A particle in a floor plan of twelve rectangles

· A · B ·
· C D E F
G H I J ·
K · · · ·
L · · · ·

The columns are 3, 3, 3, 2 and 1 wide, and the rows, from the top, 2, 4, 3, 3 and 3 high. Bound the lowest eigenvalue λ of the continuum −∇² in the lettered region, with ψ = 0 on its walls. Which shared edges matter most to the lower bound?

Bounds are rounded outwards (lower ones down, upper ones up). Gaps, losses and percentages come from the printed bounds.

Enlarging the region lowers λ, so the enclosing 12×15 box gives λ ≥ π²(1/144 + 1/225) ≥ 0.1124. Rounding it into a disc of the same area 97 also lowers it (Faber–Krahn), so λ ≥ 2.4048²π/97 ≥ 0.1872. Along a wall-to-wall chord of length ℓ, the kinetic energy is at least π²/ℓ² per unit probability. Summed over the axis-parallel chords through a point, 1/ℓ² is 1/121 + 1/81 = 202/9801 in G, H and J; 1/81 + 1/81 = 2/81 in C and E; 1/121 + 1/49 = 170/5929 in I; 1/81 + 1/49 = 130/3969 in D; 1/81 + 1/16 = 97/1296 in F; 1/81 + 1/9 = 10/81 in A, K and L; and no less in B. So λ ≥ 202π²/9801 ≥ 0.2034.

The inscribed 8×7 rectangle CDEHIJ gives λ ≤ 113π²/3136 ≤ 0.3557. A better trial state mixes the normalized ground states of four rectangles, each extended by zero: u₁ on CDEHIJ (8×7, level 0.3557), u₂ on CDEF (9×4, level 0.7387), u₃ on GHIJ (11×3, level 1.179) and u₄ on ACH (3×9, level 1.219). Where they overlap, (∫uᵢuⱼ, ∫∇uᵢ·∇uⱼ) is (0.681, 0.221) for u₁u₂; (0.433, 0.123) for u₁u₃; (0.382, 0.106) for u₁u₄; (0.285, 0.0697) for u₂u₄; (0.224, 0.0457) for u₃u₄. These are rounded to the safe side, and ψ = 50u₁ + 3u₂ + 2u₃ + 2u₄ has ∫ψ² ≥ 2889.512 and ∫|∇ψ|² ≤ 1018.7923, so λ ≤ 0.3526.

Hersch's method gives each shared edge its own number p, and adds p∫ψ² over that edge to the energy on one side and −p∫ψ² on the other, which changes nothing in total. Each rectangle then separates into intervals with these Robin coefficients at their ends (∞ at walls), and λ is at least the lowest rectangle's level. The table gives each interval's two coefficients and its ground state, with rounded constants and coordinates measured within the rectangle, and adds up the exact levels, each rounded down.

rectangle | x ends: ground state | y ends: ground state | level ≥
A | (∞, ∞): sin(πx/3) | (−0.93, ∞): sinh(0.876(2−y)) | 1.096 − 0.767 = 0.329
B | (∞, ∞): sin(πx/2) | (−1.47, ∞): sinh(1.46(2−y)) | 2.467 − 2.137 = 0.330
C | (∞, −0.09): sin(0.459x) | (0.01, 0.93): sin(0.318(4−y) + 0.33) | 0.210 + 0.101 = 0.311
D | (0.09, 0.23): cos(0.308x − 0.28) | (0.14, ∞): sin(0.466(4−y)) | 0.095 + 0.216 = 0.311
E | (−0.23, 1.1): sin(0.337(2−x) + 0.30) | (0.24, 1.47): sin(0.443(4−y) + 0.29) | 0.113 + 0.196 = 0.309
F | (−1.1, ∞): sinh(0.553(1−x)) | (∞, ∞): sin(πy/4) | −0.307 + 0.616 = 0.309
G | (∞, −0.61): sinh(0.572x) | (0.88, ∞): sin(0.801(3−y)) | −0.327 + 0.641 = 0.314
H | (0.61, −0.15): sin(0.205x + 0.32) | (∞, −0.01): sin(0.517y) | 0.042 + 0.267 = 0.309
I | (0.15, 0.34): cos(0.373x − 0.38) | (∞, −0.14): sin(0.415y) | 0.139 + 0.172 = 0.311
J | (−0.34, ∞): sin(0.475(2−x)) | (∞, −0.24): sin(0.297y) | 0.225 + 0.088 = 0.313
K | (∞, ∞): sin(πx/3) | (0.89, −0.88): sinh(0.880y + 2.6) | 1.096 − 0.775 = 0.321
L | (∞, ∞): sin(πx/3) | (∞, −0.89): sinh(0.881y) | 1.096 − 0.777 = 0.319

Hence λ ≥ 0.309, set by E, F and H. Subdividing tightens this. Each row below uses the optimal p on its grid for the lower bound, and Rayleigh–Ritz with piecewise biquadratic functions for the upper one. Graded parts grow as 1:3:5:… from both ends.

parts per side | numbers p | functions | lower | upper | gap/upper | time
1 | 13 | 27 | 0.311 | 0.332 | 6.3% | 7 ms
2 equal | 74 | 149 | 0.317 | 0.328 | 3.4% | 20 ms
4 equal | 340 | 681 | 0.3216 | 0.3268 | 1.6% | 30 ms
8 equal | 1448 | 2897 | 0.3240 | 0.3264 | 0.74% | 0.1 s
8 graded | 1448 | 2897 | 0.3251 | 0.3262 | 0.34% | 0.1 s
16 graded | 5968 | 11937 | 0.32581 | 0.32612 | 0.095% | 0.6 s

The certificate's 0.309 closes 86% of the gap between the chords' 0.2034 and the upper bound 0.32612.

The undivided rectangles give 0.3116 with optimal p. Here one edge at a time is held at p = 0, a plain Neumann cut, and the others are re-optimized.

edge | size of its best p | λ ≥ | loss
E–F | 1.10 | 0.2648 | 0.0468
D–E | 0.23 | 0.2881 | 0.0235
A–C | 0.94 | 0.2909 | 0.0207
B–E | 1.48 | 0.2928 | 0.0188
D–I | 0.14 | 0.2955 | 0.0161
I–J | 0.34 | 0.2962 | 0.0154
G–H | 0.61 | 0.2982 | 0.0134
C–D | 0.09 | 0.3042 | 0.0074
H–I | 0.15 | 0.3059 | 0.0057
E–J | 0.24 | 0.3069 | 0.0047
G–K | 0.89 | 0.3073 | 0.0043
K–L | 0.89 | 0.3116 | <0.0001
C–H | 0.01 | 0.3116 | <0.0001